The low levels of Be₂H₅¹²⁺ as a piece of the triangular lattice

Nuclei 1–7, of charges 1, 4, 1, 1, 1, 4, 1, are fixed in the xy plane at (0,1), (1,0), (2,1), (3,2), (4,1), (5,0) and (6,1), with x in units of 0.25 and y in units of 0.25√3. An electron in ℝ³, at distances r₁, …, r₇ from them, has H = −½Δ − 1/r₁ − 4/r₂ − 1/r₃ − 1/r₄ − 1/r₅ − 4/r₆ − 1/r₇ in atomic units. Which levels lie below −9.46125, and in what order?

Bounds are rounded outwards (lower ones down, upper ones up). Gaps come from the printed bounds.

The point group C₂v makes the sites within {1,7}, {2,6} and {3,5} equivalent. Its 4 symmetry sectors are named here by a function that belongs to each, about the centroid, (s) being the invariant one. The second level of (s) is called 2(s). One s orbital on each of the 7 sites spans 4×(s) and 3×(x), and the 21 p orbitals span 7×(s), 7×(x), 4×(z) and 3×(xz).

The table gives the distances Rᵢⱼ and, from their unrounded values, the potential of the other charges Zⱼ and ⟨H⟩ (rounded up) in each nucleus's own 1s orbital.
site | to 1 | to 2 | to 3 | to 4 | to 5 | to 6 | to 7 | Σ Zⱼ/Rᵢⱼ | 1s energy
1 | 0 | 0.5 | 0.5 | 0.866 | 1 | 1.32 | 1.5 | 15.8 | −9.59
2 | 0.5 | 0 | 0.5 | 1 | 0.866 | 1 | 1.32 | 10.9 | −18.6
3 | 0.5 | 0.5 | 0 | 0.5 | 0.5 | 0.866 | 1 | 19.6 | −10.5
4 | 0.866 | 1 | 0.5 | 0 | 0.5 | 1 | 0.866 | 14.3 | −9.67

By Birman–Schwinger, the levels below −(4.35)²/2 are as many as the eigenvalues above 4.35 of Σ ZᵢPᵢₙ/n, where Zᵢ is site i's charge and Pᵢₙ projects on its shell n of Sturmians (hydrogen orbitals with exponent 4.35) in the inner product of −½Δ + 9.46125. Past shell N, replacing 1/n by 0 can only lower that count, and by 1/(N+1) only raise it. The larger count is finite once 13/(N+1) < 4.35, from N = 2 on. Interval arithmetic gives these numbers of levels in each sector, and of states in all:
N | (s) | (x) | (z) | others | states | time
2 | 1–12 | 1–10 | 0–4 | 0–3 | 2–29 | 40 ms
3 | 2–4 | 1–3 | 0–1 | 0–1 | 3–9 | 50 ms
4 | 2–4 | 1–2 | 1 | 0 | 4–7 | 60 ms
6 | 3 | 1–2 | 1 | 0 | 5–6 | 0.2 s
8 | 3 | 2 | 1 | 0 | 6 | 0.7 s
So exactly 6 states, not counting spin, lie below −9.46125.

Moving the exponent from 4.35 until a count changes encloses each level E.
level | N=4 (0.4 s) | N=8 (1.9 s) | N=11 (12 s) | functions | last gap/(−E)
1(s) | [−20.9, −18.8] | [−20.18, −19.90] | [−20.12, −20.00] | 1019 | 0.6%
2(s) | [−13.9, −12.1] | [−13.29, −13.10] | [−13.244, −13.168] | 1019 | 0.6%
3(s) | [−11.2, −8.6] | [−10.69, −10.54] | [−10.662, −10.616] | 1019 | 0.4%
1(x) | [−19.4, −15.7] | [−18.30, −17.84] | [−18.2, −18.0] | 983 | 1%
2(x) | [−10.8, −7.7] | [−9.95, −9.70] | [−9.893, −9.802] | 983 | 0.9%
1(z) | [−11.23, −10.59] | [−11.113, −11.085] | [−11.1080, −11.1011] | 785 | 0.06%
Of 11 pairs of levels in different sectors, these columns order 7, 11 and 11. N = 11 proves 1(s) < 1(x) < 2(s) < 1(z) < 3(s) < 2(x).

The first excitation, to 1(x), costs between 1.80 and 2.12.

With all lengths times 2, N = 11 gives 1(s) in [−13.82, −13.20], 1(x) in [−13.75, −13.10], 2(s) in [−9.40, −9.25], 1(z) in [−7.390, −7.367], 3(s) in [−7.843, −7.803] and 2(x) in [−7.97, −7.81]. So on the way 1(z) crosses 3(s) and 1(z) crosses 2(x).